The electron repulsion of arsabenzene from density matrices under an energy cap

Arsabenzene, C₅H₅As, is the planar ring As–CH–CH–CH–CH–CH, numbered 1 to 6 in that order. The ring atoms lie on a circle in the yz plane, with z pointing from its centre to As1 and numbers increasing from +z towards +y, and outside bonds are radial. Its bonds, and their symmetric copies, are As1–C2 = 1.86, C2–C3 = 1.40, C3–C4 = 1.40 and C–H = 1.09 Å. Ĥ is the Coulomb Hamiltonian of 6 π electrons (62 more are frozen) in 6 orbitals: π₁² π₂² π₃² of Hartree–Fock (RHF) in cc-pVDZ, and the 3 virtual π combinations closest to the STO-3G space. Its rounded integrals define a finite-basis problem, not the continuum one. Energies are in mEh, with totals counted from E(RHF) = −2426.394 Eh. The Fock levels are π₁ −483 (25% on C4), π₂ −356 (27% each on C2 and C6), π₃ −303 (43% on As1), π₄ 138 (44% on As1), π₅ 225 (27% each on C3 and C5) and π₆ 410 (28% on C4). Percentages are uncertified weights of orbitals on atoms and, below, of vectors in excitations i → a of the RHF determinant (only the largest are listed).

ψ is the lowest of 95 ¹A₁ states (in C₂v), and A is the electron repulsion, Σ1/r_ij over pairs of the 6 active electrons (in Eh). Operators are projected on these states. Enclose ⟨A⟩ in ψ by semidefinite programs over the 204 elements of the one- and two-electron density matrices, given the electron number N, the spin S and an upper bound U on the energy. Bounds are rounded outwards. Widths are taken from the printed bounds; other table entries, intermediate steps and diagnostics use unrounded values.

On the ¹A₁ states, verified factorizations give A₋ = 3.41 ≤ A ≤ A₊ = 5.31. Every state has ⟨O†O⟩ ≥ 0 for O ~ aa (D), a†a† (Q) and a†a (G), and ⟨O†O + OO†⟩ ≥ 0 for aaa (T1) and a†aa (T2). For O ~ a†a that keep its spin and spatial symmetry, the eigenstate ψ also obeys 7 Brillouin equations ⟨[Ĥ, O]⟩ = 0 (B) and, being the lowest, stability, ⟨[O†, [Ĥ, O]]⟩ ≥ 0 (St). So ⟨A⟩ lies between the extremes of A over all density matrices that pass these tests and have ⟨Ĥ⟩ ≤ U; no gap is needed. With U = −65.78, from full CI, verified dual solutions give these intervals, whose widths are in units of 0.120, the distance from RHF's 3.730 to the uncertified true 3.610:
conditions | largest block | seconds | energy ≥ | ⟨A⟩ | width
D and occupations ≤ 2 | 13 | 0.17 | −985 | [2.46, 3.75] | 11
DQ | 13 | 0.19 | −329 | [2.48, 3.71] | 10
DQG | 20 | 0.39 | −77 | [3.53, 3.66] | 1.1
DQG + B | 20 | 0.39 | −77 | [3.544, 3.642] | 0.82
DQG + T1 + T2 | 112 | 5.3 | −66.16 | [3.597, 3.620] | 0.19
DQG + T1 + T2 + B | 112 | 6.2 | −66.16 | [3.599, 3.618] | 0.16

B removes 25% of the DQG width. It cannot raise the energy bound, since the relaxed set is closed under orbital rotations. T1 and T2 take the distance from that bound to U from 11.22 to 0.38, for which a square-root law predicts a width of 0.13×√(0.38/11.22) ≈ 0.024; it is 0.023. Keeping occupations between 0 and 2, DQG + B gives [3.52, 3.65] without D, [3.53, 3.65] without Q and [2.48, 3.67] without G.

On states of this N and S, with the squares O†O sorted by O's spin, the DQG certificates read, with rounded multipliers, A − 3.53 ⪰ 0.00226(U − Ĥ) + squares, whose mean in ψ includes 32% from singlet G, 27% from triplet G and 19% from singlet D; and 3.66 − A ⪰ 0.00322(U − Ĥ) + squares, whose mean in ψ includes 41% from triplet G, 30% from singlet G and 12% from singlet D. DQG's extreme one-electron density matrices (uncertified) differ most in:
element | at the minimum | in ψ | at the maximum
π₃–π₄ | −0.094 | 0.001 | 0.141
π₄ | 0.187 | 0.099 | 0.066
π₃ | 1.824 | 1.904 | 1.933
π₂ | 1.850 | 1.921 | 1.954
The minimum has |⟨[Ĥ, O]⟩| = 93 for the rotation of π₃ into π₄, and a violated doublet T2 condition, led by a†(π₄) a(π₆) a(π₂). The maximum has |⟨[Ĥ, O]⟩| = 110 for the rotation of π₃ into π₄, and a violated doublet T2 condition, led by a†(π₂) a(π₁) a(π₅).

Looser caps give these intervals, beside the extremes over genuine states under the same cap:
cap U | all ¹A₁ states (uncertified) | DQG | DQG + B | DQG + B + St
none | – | [3.40, A₊] | [3.41, 5.26] | [3.41, 4.36]
0 (RHF) | [3.50, 3.78] | [3.46, 3.79] | [3.48, 3.74] | [3.48, 3.74]
−61.4 (CISD) | [3.575, 3.649] | [3.52, 3.67] | [3.53, 3.66] | [3.53, 3.66]
−65.78 (full CI) | [3.6079, 3.6117] | [3.53, 3.66] | [3.544, 3.642] | [3.544, 3.642]

With no cap, B and St leave 50% of DQG's interval, and B alone 97%. The RHF value, 3.7302, is first excluded by DQ, and DQG + T1 + T2 + B proves that correlation in this space lowers ⟨A⟩ by 0.112 to 0.132 Eh.